Consistent marginals for the spin-1 Heisenberg chain with single-ion anisotropy and a three-spin term

Each site n ∈ ℤ has a spin Sₙ of length 1 (ħ = 1), and

H = Σₙ [Sₙ·Sₙ₊₁ + 0.5 [(Sᶻₙ)² + SˣₙSᶻₙ₊₁Sˣₙ₊₂ + SʸₙSᶻₙ₊₁Sʸₙ₊₂]].

Bound the ground-state energy per site, e, by requiring a cluster's density matrix to look translation invariant.

Gaps and percentages come from the printed, rounded numbers, unless stated otherwise.

On S₁S₂S₃, sharing each term equally among its copies gives

K = (1/2) (S₁·S₂ + S₂·S₃ + Sˣ₁Sᶻ₂Sˣ₃ + Sʸ₁Sᶻ₂Sʸ₃) + (1/6) [(Sᶻ₁)² + (Sᶻ₂)² + (Sᶻ₃)²],

whose translates add up to H. The lowest sectors of K begin at −1.294 for total Sᶻ = −1 (6 states), −1.38493 for 0 (7) and −1.089 for 1 (6). The lowest is a root of 108λ⁴ − 198λ² + 17λ + 6. So e ≥ −1.3850 (bounds are verified and rounded outwards). Averaged over translations, the true state has the same reduced density matrix (marginal) on S₁S₂ and S₂S₃, and minimizing ⟨K⟩ under that condition raises the bound to −1.2874. To see what matters, each row below requires one more operator to have the same mean on all its copies in the cluster. Each was picked for its gain and simplicity, from up to 13 tried at that step.

operator | copies' means in the previous optimal density matrix | e ≥ | part of the full gain so far | lost if only this row is dropped (from unrounded values)
(Sᶻₙ)² | 0.41, 0.63, 0.41 | −1.3087 | 78% | 4%
Sᶻₙ(Sᶻₙ₊₁)² | −0.10, 0.04 | −1.3071 | 80% | 10%
Sᶻₙ | −0.111, −0.173, −0.114 | −1.2979 | 89% | 19%
(Sᶻₙ)²Sᶻₙ₊₁ | −0.009, −0.058 | −1.2884 | 99% | 10%

The multipliers of these conditions add terms that cancel between translates. Rounded, they give the certificate

K′ = 0.5 S₁·S₂ + 0.5 S₂·S₃ + 0.06 (Sᶻ₁)² + 0.38 (Sᶻ₂)² + 0.06 (Sᶻ₃)² + 0.5 (Sˣ₁Sᶻ₂Sˣ₃ + Sʸ₁Sᶻ₂Sʸ₃) − 0.38 Sᶻ₁(Sᶻ₂)² + 0.38 Sᶻ₂(Sᶻ₃)² + 0.3 Sᶻ₁ − 0.6 Sᶻ₂ + 0.3 Sᶻ₃ + 0.38 (Sᶻ₁)²Sᶻ₂ − 0.38 (Sᶻ₂)²Sᶻ₃.

On |1, 0, −1⟩, |1, −1, 0⟩, |0, 1, −1⟩, |0, 0, 0⟩, |0, −1, 1⟩, |−1, 1, 0⟩, |−1, 0, 1⟩ the matrix is [[0.12, 0.5, 0.5, 0, 0, 0, 0], [0.5, 0.08, 0, 0.5, −0.5, 0, 0], [0.5, 0, −0.2, 0.5, 0, 0.5, 0], [0, 0.5, 0.5, 0, 0.5, 0.5, 0], [0, −0.5, 0, 0.5, 0.08, 0, 0.5], [0, 0, 0.5, 0.5, 0, −0.2, 0.5], [0, 0, 0, 0, 0.5, 0.5, 0.12]]. The lowest sectors of K′ begin at −1.284 for total Sᶻ = −1, −1.2927 for 0 and −1.259 for 1. So e ≥ −1.2927. The last row's −1.2884 uses the multipliers before rounding, and the full −1.2874 uses all the conditions, in separate certificates.

Matrix-product states of bond dimension χ give e ≤ −1.094 (χ = 2), −1.120 (χ = 4), −1.128 (χ = 8) and −1.129 (χ = 16 to 32). The best product state found has −0.792, so the correlation energy is about 0.337. The table's three lower bounds impose no condition, equal means for the terms of H, and equal marginals. The gap from the third to −1.129 is given relative to the correlation energy.

cluster | states | no condition | terms of H | marginals | gap | time
S₁S₂S₃ | 27 | −1.3850 | −1.3087 | −1.2874 | 47% | 0.04 s
S₁…S₄ | 81 | −1.289 | −1.240 | −1.213 | 25% | 0.08 s
S₁…S₅ | 243 | −1.232 | −1.190 | −1.180 | 15% | 0.3 s

Hence −1.180 ≤ e ≤ −1.129. The lower bound comes from the marginals on S₁…S₅, by a separate certificate that is not printed. On S₁…S₅, operators outside H close 16% of the gap left at −1.190.

uncertified mean | optimum on 3 spins | on 5 | trial state
Sₙ·Sₙ₊₁ | −1.387 | −1.345 | −1.328
(Sᶻₙ)² | 0.522 | 0.515 | 0.534
SˣₙSᶻₙ₊₁Sˣₙ₊₂ + SʸₙSᶻₙ₊₁Sʸₙ₊₂ | −0.322 | −0.183 | −0.137
Sᶻₙ(Sᶻₙ₊₁)² | −0.032 | −0.024 | −0.021
Sᶻₙ | −0.165 | −0.123 | −0.102
(Sᶻₙ)²Sᶻₙ₊₁ | −0.032 | −0.024 | −0.021

The optimum has entropy 1.06 bits on S₁S₂S₃ but 1.67 on S₁S₂, a drop that no translation-invariant state can have. On S₁…S₅ the drop is 0.69 bits.

With coefficient g on O = SˣₙSᶻₙ₊₁Sˣₙ₊₂ + SʸₙSᶻₙ₊₁Sʸₙ₊₂, equal marginals within S₁…S₅ and freshly optimized trial states with χ ≤ 16 give:

g | e ≥ | e ≤ | product state | gap | ⟨O⟩ at the optimum | in the trial state
0.25 | −1.147 | −1.104 | −0.772 | 13% | −0.077 | −0.061
0.5 | −1.180 | −1.129 | −0.792 | 15% | −0.183 | −0.137
0.75 | −1.244 | −1.171 | −0.823 | 21% | −0.300 | −0.205
1 | −1.319 | −1.230 | −0.864 | 24% | −0.304 | −0.262
1.5 | −1.483 | −1.384 | −0.971 | 24% | −0.383 | −0.346